Ground state of 9 logarithmic charges on the half-line x > 0 beside 1 fixed charge

9 classical unit charges move on the half-line x > 0, with the pair energy −ln|x − x′|. Each also has the energy U(x) = (1/2)x − (3/2) ln|x|, from a uniform field and a charge 3/2 fixed at 0. Find the lowest energy E₀, and how close small clusters come to it from below.

Bounds are rounded outwards (lower ones down, upper ones up). Gaps come from the printed bounds.

With the order fixed, every term is convex, so the energy lies above its tangent plane and a stationary point is that sector's minimum. Following Stieltjes, let y = Π(x − x_i). The force on x_i from the other mobile charges is y″/(2y′), and must equal U′ = 1/2 − (3/2)/x. So xy″ + (−x + 3)y′ vanishes at all 9 zeros of y, and is a multiple of y. The leading power fixes the factor as −9.

The operator acts as x ↦ −x + 3, x² ↦ −2x² + 8x, x³ ↦ −3x³ + 15x², x⁴ ↦ −4x⁴ + 24x³, x⁵ ↦ −5x⁵ + 35x⁴, x⁶ ↦ −6x⁶ + 48x⁵, x⁷ ↦ −7x⁷ + 63x⁶, x⁸ ↦ −8x⁸ + 80x⁷, x⁹ ↦ −9x⁹ + 99x⁸. Matching powers from the top, each coefficient is the one before times −99, −40, −21, −12, −7, −4, −15/7, −1, −1/3, so y is proportional to the Laguerre polynomial x⁹ − 99x⁸ + 3960x⁷ − 83160x⁶ + 997920x⁵ − 6985440x⁴ + 27941760x³ − 59875200x² + 59875200x − 19958400, with zeros at 0.632, 1.712, 3.306, 5.457, 8.235, 11.748, 16.184, 21.901, 29.825.

The energy needs only symmetric functions. The discriminant Π(x_i − x_j)² is 2⁶⁷·3⁴²·5¹⁴·7¹¹·11⁸, while |y(0)| = 2⁷·3⁴·5²·7·11 and Σx = 99. So
E₀ = 49.5 − 44 ln 2 − 27 ln 3 − 10 ln 5 − 7 ln 7 − 5.5 ln 11,
which lies between −53.565182 and −53.565181.

Cluster bounds, for comparison. Averaging over all subsets of m charges, E is 72/(m(m − 1)) times the mean energy of a subset in the weaker field tU, with t = (m − 1)/8. The same equation gives a subset's minimum, here for some of the m. The last column is the gap per pair, relative to the unit coupling.
m | t | polynomial | best positions | minimum | factor | lower bound | gap
2 | 1/8 | x² − 22x + 33 | 1.619, 20.381 | −2.21241 | 36 | −79.647 | 72%
3 | 1/4 | x³ − 33x² + 231x − 231 | 1.197, 8.16, 23.643 | −5.70726 | 12 | −68.488 | 41%
4 | 3/8 | 9x⁴ − 396x³ + 4950x² − 18700x + 14025 | 0.989, 4.928, 12.5, 25.583 | −10.52570 | 6 | −63.155 | 27%
6 | 5/8 | … | 0.778, 2.75, 6.025, 10.843, 17.699, 27.905 | −24.00305 | 12/5 | −57.608 | 11%
8 | 7/8 | … | 0.669, 1.946, 3.892, 6.577, 10.119, 14.719, 20.774, 29.305 | −42.47971 | 9/7 | −54.617 | 2.9%